Local energies for the quantum Fredrickson–Andersen model on a square pyramid

The bonds ⟨ij⟩ are 1–2, 1–4, 1–5, 2–3, 2–5, 3–4, 3–5, 4–5. Each site is 0 or 1 (excited, at energy δ), and at least one is excited. A site flips with amplitude −g times its number of excited neighbours. Enclose the lowest eigenvalue E₀ for
  (a) g = 1; δ = 3
  (b) g = 1; δ = −4

Bounds are rounded outwards (lower ones down, upper ones up). Percentages come from the rounded numbers as printed.

(a) No off-diagonal element is positive, so by Perron–Frobenius some ground state is nonnegative and has every symmetry. Up to the site permutations (1 2 3 4) and (1 3), the amplitudes (with their weights) are ψ₁ on 10000 (4), ψ₂ on 00001 (1), ψ₃ on 11000 (4), ψ₄ on 10100 (2), ψ₅ on 10001 (4), ψ₆ on 11100 (4), ψ₇ on 11001 (4), ψ₈ on 10101 (2), ψ₉ on 11110 (1), ψ₁₀ on 11101 (4), ψ₁₁ on 11111 (1). The weight w counts the configurations that share an amplitude. H is symmetric for the squared norm Σ wψ², and ⟨H⟩ = Σ wψ(Hψ)/Σ wψ². On the amplitudes, H acts as
  (Hψ)₁ = 3ψ₁ − 2ψ₃ − ψ₅
  (Hψ)₂ = 3ψ₂ − 4ψ₅
  (Hψ)₃ = −2ψ₁ + 6ψ₃ − 2ψ₆ − 2ψ₇
  (Hψ)₄ = 6ψ₄ − 4ψ₆ − 2ψ₈
  (Hψ)₅ = −ψ₁ − ψ₂ + 6ψ₅ − 4ψ₇ − ψ₈
  (Hψ)₆ = −2ψ₃ − 2ψ₄ + 9ψ₆ − 2ψ₉ − 3ψ₁₀
  (Hψ)₇ = −2ψ₃ − 4ψ₅ + 9ψ₇ − 4ψ₁₀
  (Hψ)₈ = −2ψ₄ − 2ψ₅ + 9ψ₈ − 6ψ₁₀
  (Hψ)₉ = −8ψ₆ + 12ψ₉ − 4ψ₁₁
  (Hψ)₁₀ = −3ψ₆ − 4ψ₇ − 3ψ₈ + 12ψ₁₀ − 3ψ₁₁
  (Hψ)₁₁ = −4ψ₉ − 12ψ₁₀ + 15ψ₁₁
The row sums are 0, −1, 0, 0, −1, 0, −1, −1, 0, −1, −1, so E₀ ≥ −1 (Gershgorin).

For any positive ψ, the lowest level is a weighted average of the entry-by-entry ratios Hψ/ψ, as the overlap of ψ with that nonnegative ground state shows. So the least ratio is a lower bound (Barta), while ⟨H⟩ is an upper bound. ψ = (8, 13, 9, 10, 12, 10, 12, 12, 11, 12, 12) gives Hψ = (−6, −9, −6, −4, −9, −6, −6, −8, 4, −6, −8), with ratios of about −0.75, −0.69, −0.67, −0.4, −0.75, −0.6, −0.5, −0.67, 0.36, −0.5, −0.67. The least gives E₀ ≥ −3/4 = −0.75, and ⟨H⟩ = (−192 − 117 − 216 − 80 − 432 − 240 − 288 − 192 + 44 − 288 − 96)/(256 + 169 + 324 + 200 + 576 + 400 + 576 + 288 + 121 + 576 + 144) = −699/1210 ≤ −0.5776.

ψ = (53, 85, 56, 57, 76, 58, 73, 72, 59, 71, 70) gives Hψ = (−29, −49, −32, −34, −46, −35, −43, −44, −36, −40, −38), with ratios of about −0.55, −0.58, −0.57, −0.60, −0.61, −0.60, −0.59, −0.61, −0.61, −0.56, −0.54. The least gives E₀ ≥ −11/18 ≥ −0.6112, and ⟨H⟩ = (−6148 − 4165 − 7168 − 3876 − 13984 − 8120 − 12556 − 6336 − 2124 − 11360 − 2660)/(11236 + 7225 + 12544 + 6498 + 23104 + 13456 + 21316 + 10368 + 3481 + 20164 + 4900) ≤ −0.5845.

Hence −0.6112 ≤ E₀ ≤ −0.5845, a gap of 0.74% of the trial energy's depth below the best unsymmetrized configuration (at 3). Numerically (uncertified) E₀ ≈ −0.5846, so the lower bound has over 99% of the slack.

(b) Now
  (Hψ)₁ = −4ψ₁ − 2ψ₃ − ψ₅
  (Hψ)₂ = −4ψ₂ − 4ψ₅
  (Hψ)₃ = −2ψ₁ − 8ψ₃ − 2ψ₆ − 2ψ₇
  (Hψ)₄ = −8ψ₄ − 4ψ₆ − 2ψ₈
  (Hψ)₅ = −ψ₁ − ψ₂ − 8ψ₅ − 4ψ₇ − ψ₈
  (Hψ)₆ = −2ψ₃ − 2ψ₄ − 12ψ₆ − 2ψ₉ − 3ψ₁₀
  (Hψ)₇ = −2ψ₃ − 4ψ₅ − 12ψ₇ − 4ψ₁₀
  (Hψ)₈ = −2ψ₄ − 2ψ₅ − 12ψ₈ − 6ψ₁₀
  (Hψ)₉ = −8ψ₆ − 16ψ₉ − 4ψ₁₁
  (Hψ)₁₀ = −3ψ₆ − 4ψ₇ − 3ψ₈ − 16ψ₁₀ − 3ψ₁₁
  (Hψ)₁₁ = −4ψ₉ − 12ψ₁₀ − 20ψ₁₁
The row sums are −7, −8, −14, −14, −15, −21, −22, −22, −28, −29, −36, so E₀ ≥ −36.

ψ = (1, 1, 1, 1, 1, 1, 1, 1, 2, 2, 4) gives Hψ = (−7, −8, −14, −14, −15, −26, −26, −28, −56, −54, −112), with ratios −7, −8, −14, −14, −15, −26, −26, −28, −28, −27, −28. The least gives E₀ ≥ −28, and ⟨H⟩ = (−28 − 8 − 56 − 28 − 60 − 104 − 104 − 56 − 112 − 432 − 448)/(4 + 1 + 4 + 2 + 4 + 4 + 4 + 2 + 4 + 16 + 16) = −1436/61 ≤ −23.5409.

ψ = (1, 1, 1, 1, 1, 3, 3, 3, 8, 7, 16) gives Hψ = (−7, −8, −22, −26, −25, −77, −70, −82, −216, −190, −436), with ratios of about −7, −8, −22, −26, −25, −25.67, −23.33, −27.33, −27, −27.14, −27.25. The least gives E₀ ≥ −82/3 ≥ −27.3334, and ⟨H⟩ = (−28 − 8 − 88 − 52 − 100 − 924 − 840 − 492 − 1728 − 5320 − 6976)/(4 + 1 + 4 + 2 + 4 + 36 + 36 + 18 + 64 + 196 + 256) ≤ −26.6602.

Hence −27.3334 ≤ E₀ ≤ −26.6602, a gap of 10% of the trial energy's depth below the best unsymmetrized configuration (at −20). Numerically E₀ ≈ −26.9035, so the lower bound has 64% of the slack.